Error bounds on the valence population of H in SiH₂Cl⁻

SiH₂Cl⁻ has the mirror plane yz, with z pointing from Si to Cl and the SiH₂ bisector tilted by ω from −z towards +y. It has Si–H = 1.56 Å, Si–Cl = 2.28 Å, ∠HSiH = 91° and ω = 81°. Ĥ is the Coulomb Hamiltonian of 14 electrons (20 more are frozen) in 10 orbitals: 9a′² 10a′² 11a′² 3a″² 12a′² 4a″² 13a′² of Hartree–Fock (RHF) in aug-cc-pVDZ, and the 3 virtual combinations closest to the STO-3G space. Its rounded integrals define a finite-basis problem, not the continuum one. Energies are in mEh, with totals counted from E(RHF) = −749.639 Eh. The Fock levels are 9a′ −858 (95% on Cl), 10a′ −470 (53% on Si), 11a′ −286 (70% on Cl), 3a″ −278 (56% on Cl), 12a′ −254 (93% on Cl), 4a″ −218, 13a′ −101 (77% on Si), 14a′ 463 (82% on Si), 5a″ 594 (67% on Si) and 15a′ 697 (59% on Si). Percentages are uncertified weights of orbitals on sets of like atoms and, below, of vectors in excitations i → a of the RHF determinant (only the largest are listed).

ψ is the lowest of 2528 ¹A′ states (in Cs), and A is the valence population of H, the number of electrons in its atomic orbital, averaged over the 2 such atoms. Operators are projected on these states. Atomic orbitals are the valence STO-3G functions, projected on the active orbitals and Löwdin-orthogonalized. Enclose ⟨A⟩ in ψ from the means E, a and standard deviations σ, Δ of Ĥ, A in trial states φ: configuration interaction truncated by excitation rank. A sharp floor under the second level may be used. Bounds are rounded outwards. Widths are taken from the printed bounds; other table entries, intermediate steps and diagnostics use unrounded values.

As an exception, ratios quoted in the text come from the printed numbers. Bounds on sin θ and the margin after ± are rounded up, and the worst-case cos θ down.

The one-electron matrix of A has the rounded eigenvalues 0 (×8), 0.5 (×2). Filling the unrounded ones from either end with 7 pairs gives A₋ = 0 ≤ A ≤ A₊ = 2. Shell by shell, RHF gives 2×0.0011 (9a′) + 2×0.1642 (10a′) + 2×0.0683 (11a′) + 2×0.1287 (3a″) + 2×0.0066 (12a′) + 2×0.2111 (4a″) + 2×0.0623 (13a′) ≈ 1.28. The determinant's Δ² = 2×0.184² (4a″ → 5a″) + 2×0.180² (10a′ → 15a′) + 2×0.144² (3a″ → 5a″) + 2×0.116² (11a′ → 15a′) + 2×0.111² (13a′ → 15a′) + 2×0.0361² (12a′ → 15a′) + … ≈ 0.478², and its σ² = 207² is 7.5% 10a′² → 15a′², 6.5% 10a′ 4a″ → 5a″ 15a′ and 5.1% 11a′² → 14a′². The second ¹A′ level (94% 13a′ → 14a′), rounded down, is β = 260. A verified Cholesky factorization of Ĥ − β plus a rank-one term proves that only ψ lies below it (this step needs the whole matrix, and is not timed below).

Write ψ = φ cos θ + χ sin θ, with χ ⊥ φ. Any admixture of levels above β adds to the spread of φ's energy, so (Temple, Eckart) tan θ ≤ σ/(β − E), which for CISD is 42.19/(260 + 34.4): at worst, sin θ = 0.1419 and cos θ = 0.9898. If B ⪰ 0 has mean b in φ, Cauchy–Schwarz gives ⟨B⟩ ≥ ⟨ψ|B|φ⟩²/b ≥ (b cos θ − Δ sin θ)²/b for a positive bracket (Weinhold). Here a = 1.272 and Δ = 0.4308. For B = A the bracket is 1.272×0.9898 − 0.4308×0.1419 = 1.198, so ⟨A⟩ ≥ 1.198²/1.272 ≈ 1.12. For B = 2 − A the bracket is 0.728×0.9898 − 0.4308×0.1419 = 0.659, so ⟨A⟩ ≤ 2 − 0.659²/0.728 ≈ 1.41. Without Δ, the bound a ± (A₊ − A₋) sin θ = 1.272 ± 0.284 is 2.0 times as wide.

The same steps for each trial state, with the milliseconds taken to find it, give:
φ | dimension | ms | E | σ | a | Δ | sin θ ≤ | lower | upper
RHF | 1 | <0.1 | 0.0 | 207 | 1.284 | 0.478 | 0.624 | 0.38 | 1.91
CISD | 136 | 0.8 | −34.4 | 42.2 | 1.272 | 0.431 | 0.142 | 1.12 | 1.41
CISDT | 604 | 13 | −34.5 | 37.4 | 1.273 | 0.430 | 0.126 | 1.14 | 1.39
CISDTQ | 1528 | 240 | −35.1 | 4.45 | 1.272 | 0.429 | 0.0151 | 1.258 | 1.286
CISDTQ5 | 2268 | 780 | −35.1 | 2.80 | 1.272 | 0.429 | 0.00949 | 1.263 | 1.281

The RHF value, 1.2844, is first excluded by CISDTQ5, and that proves that correlation in this space lowers ⟨A⟩ by 0.003 to 0.022. The net charge on H, 1 − ⟨A⟩, lies in [−0.281, −0.263]. The width at CISDTQ5 is 146% of 0.0123, the distance from RHF's 1.2844 to the uncertified true 1.2721.

Diagonalization (uncertified) gives E₀ = −35.12 and ⟨A⟩ = 1.2721, and locates the slack. For some of the trial states, the table compares the bound on sin θ that an exact E₀ would allow with the true value, and then shows what the error χ is made of and how much it changes ⟨A⟩:
φ | E − E₀ | Eckart's √((E − E₀)/(β − E₀)) | true sin θ | χ | unsigned cosine of χ and (A − a)φ | linear term, sin 2θ ⟨χ, Aφ⟩ | ⟨A⟩ − a
CISD | 0.76 | 0.051 | 0.019 | 70% quadruples | 0.033 | 0.00054 | 0.00044
CISDT | 0.59 | 0.045 | 0.016 | 95% quadruples | 0.044 | −0.00062 | −0.00068
CISDTQ | 0.0056 | 0.0044 | 0.0013 | 61% 5-fold excitations | 0.013 | 1.5×10⁻⁵ | 1.4×10⁻⁵
CISDTQ5 | 0.0022 | 0.0028 | 0.00079 | 99% 6-fold excitations | 0.0074 | −5.0×10⁻⁶ | −5.2×10⁻⁶

At CISDT, the bound on sin θ is 7.9 times the truth: it allows for an error only 295 above E₀, while the root-mean-square excitation is 2300. For CISDT, (A − a)φ is 97% singles and χ mainly quadruples, and taking the two as parallel overstates the linear term 23-fold.

With CISDTQ5's sin θ ≤ 0.00949, the same quantity at some other places is bounded too:
place | range | RHF | a | Δ | lower | upper
Si | [2, 8] | 3.835 | 3.878 | 0.988 | 3.859 | 3.898
Cl | [2, 8] | 7.596 | 7.578 | 0.549 | 7.566 | 7.589

This proves the order H < Si < Cl.

Varying Si–Cl, with new orbitals, CISDTQ5 gives:
Si–Cl | β − E | σ | sin θ ≤ | range | a | Δ | lower | upper
2.00 Å | 376 | 2.44 | 0.00647 | [0, 2] | 1.290 | 0.428 | 1.284 | 1.296
2.28 Å | 295 | 2.80 | 0.00949 | [0, 2] | 1.272 | 0.429 | 1.263 | 1.281
2.70 Å | 223 | 3.15 | 0.0142 | [0, 2] | 1.254 | 0.430 | 1.241 | 1.266
3.10 Å | 193 | 3.47 | 0.0180 | [0, 2] | 1.241 | 0.430 | 1.225 | 1.257
3.60 Å | 180 | 3.82 | 0.0212 | [0, 2] | 1.231 | 0.430 | 1.212 | 1.250